Bounds on ground-state correlations in the Hubbard model with correlated hopping on the honeycomb lattice at n = 3/8

Spin-½ electrons move on an infinite two-dimensional lattice with sites A and B in each cell. Each cell's bonds, with the far end's cell offset in brackets, are A–B, B–A(1,0), B–A(0,1). Each site has three bonds.

  H = Σ_bonds [−t T_ij + κ(X_ij + X_ji)] + Σ_sites U d_i,

with T_ij = Σ_σ (c†_iσ c_jσ + h.c.), n_i = n_i↑ + n_i↓, d_i = n_i↑ n_i↓ and X_ij = Σ_σ (c†_iσ c_jσ + h.c.) n_i,−σ. Here t = 1, κ = −0.5 and U = 12. There are n = 3/8 electrons per site, or 3/4 per cell, and e is the ground-state energy per site. What can be proved about ⟨d(A00)⟩ and ⟨T(A00,B00)⟩ and about other local means, in any ground state averaged over the translations and point symmetries of H? Sites are named by position, so B10 is site B of cell (1,0).

Bounds and proved ranges are rounded outwards (lower ends down, upper ends up), and a tiny safety margin can shift even round values. Percentages and ratios come from the printed numbers.

Averaging also over spin rotations changes none of the means bounded here. The state's expectation values (moments) have the given density, and obey four more kinds of constraint. Minimizing and maximizing a mean over all symmetric moments that do so is a semidefinite program, whose dual certifies the range.

Positivity: ⟨O†O⟩ ≥ 0 for every O on one bond, and for all linear combinations of the following. Operators are taken from windows: those of radius 0 to 5, counted in bonds, around the site A00 hold 1, 4, 10, 19, 31 and 46 sites. The largest supplies c_i; b_i. That of radius 2 supplies S_i; {n_i, n_i²}; c_i c_i; c†_i c_j; c_i c_j; ñ_i c_j; S_i c_j; c†_i c_j c_j; S_i S_j. Here a pair i, j is a bond; ñ_i = n_i − 1; b_iσ = (2n_i,−σ − 1)c_iσ; S is the spin. Adjoints and all spin components are included. Positivity is also imposed for all O on the sites A00 B00 A01 A10. These involve 736 moments and give e ≥ −0.8544.

Energy: a ground state lies below every trial state. Uncorrelated sites, filled at random so as to minimize just the on-site terms, have energy 0. A Hartree–Fock state in a tripled cell (local spins up to 0.21, a net spin of 0.07 per site, densities that differ by up to 0.07 on equivalent sites) gives e ≤ −0.7011. Separate strips holding 11/12 of the bonds, in matrix-product states of bond dimension 120, give e ≤ −0.7578. So the moments' energy is held below −0.7578.

Stationarity: ⟨[H, O]⟩ = 0 for every number-conserving O. A search among O of low degree gave four independent equations with no new moments.

Stability: the state is a ground state of H − μN for some chemical potential μ, so ⟨O†[H − μN, O]⟩ ≥ 0. This is imposed for linear combinations of one-site operators from the window of radius 2. Since μ is unknown, they have to conserve N. For Hermitian O it is the sum rule ⟨[O, [H, O]]⟩ ≥ 0, and with Y_ij = Σ_σ (c†_iσ c_jσ + h.c.)(n_i,−σ − n_j,−σ)²:
  O = d(A00) gives 6⟨X(A00,B00)⟩ − 0.75⟨Y(A00,B00)⟩ ≥ 0;
  O = n(A00) gives 3⟨T(A00,B00)⟩ + 3⟨X(A00,B00)⟩ ≥ 0.

The table has the proved ranges as constraints are added, and then as some are weakened again.
constraints | ⟨d(A00)⟩ | ⟨T(A00,B00)⟩ | seconds
single bonds and energy | 0.0000 to 0.0745 | 0.424 to 0.751 | <0.1
positivity and energy | 0.0000 to 0.0246 | 0.485 to 0.601 | 14
+ stationarity | 0.0000 to 0.0180 | 0.504 to 0.576 | 13
+ stability | 0.0000 to 0.0180 | 0.504 to 0.576 | 13
all four, with the mean-field ceiling −0.7011 | 0.0000 to 0.0230 | 0.466 to 0.576 | 13
no energy ceiling | 0.0000 to 0.1876 | −0.001 to 0.576 | 10
no energy ceiling and no stability | 0.0000 to 0.1876 | −0.542 to 0.576 | 12
For ⟨d(A00)⟩, stationarity narrows the range by 27%. With no ceiling it is 10 times as wide. For ⟨T(A00,B00)⟩, stationarity narrows the range by 38%. With no ceiling it is 8.0 times as wide, and there stability cuts 48% of the range.

With all constraints, and P_ij = c†_i↑ c†_i↓ c_j↓ c_j↑ + h.c., the proved ranges are these, beside uncertified values.
mean | bonds apart | proved range | best trial state | mean field
⟨d(A00)⟩ | 0 | 0.0000 to 0.0180 | 0.0066 | 0.0071
⟨T(A00,B00)⟩ | 1 | 0.504 to 0.576 | 0.512 | 0.496
⟨T(A00,A01)⟩ | 2 | 0.157 to 0.389 | 0.258 | 0.178
⟨S(A00)·S(B00)⟩ | 1 | −0.079 to 0.027 | −0.034 | 0.0002
⟨S(A00)·S(A01)⟩ | 2 | −0.088 to 0.051 | −0.013 | 0.002
⟨n(A00) n(B00)⟩ | 1 | 0.027 to 0.185 | 0.101 | 0.086
⟨n(A00) n(A01)⟩ | 2 | 0.062 to 0.250 | 0.131 | 0.134
⟨P(A00,B00)⟩ | 1 | −0.010 to 0.030 | 0.008 | 0.008

The sign of the spin correlation is left open for ⟨S(A00)·S(B00)⟩ and ⟨S(A00)·S(A01)⟩. The ranges exclude the mean-field value of ⟨T(A00,B00)⟩. The energy itself is known to 13% of the 0.7578 gained over the uncorrelated sites: −0.8544 ≤ e ≤ −0.7578.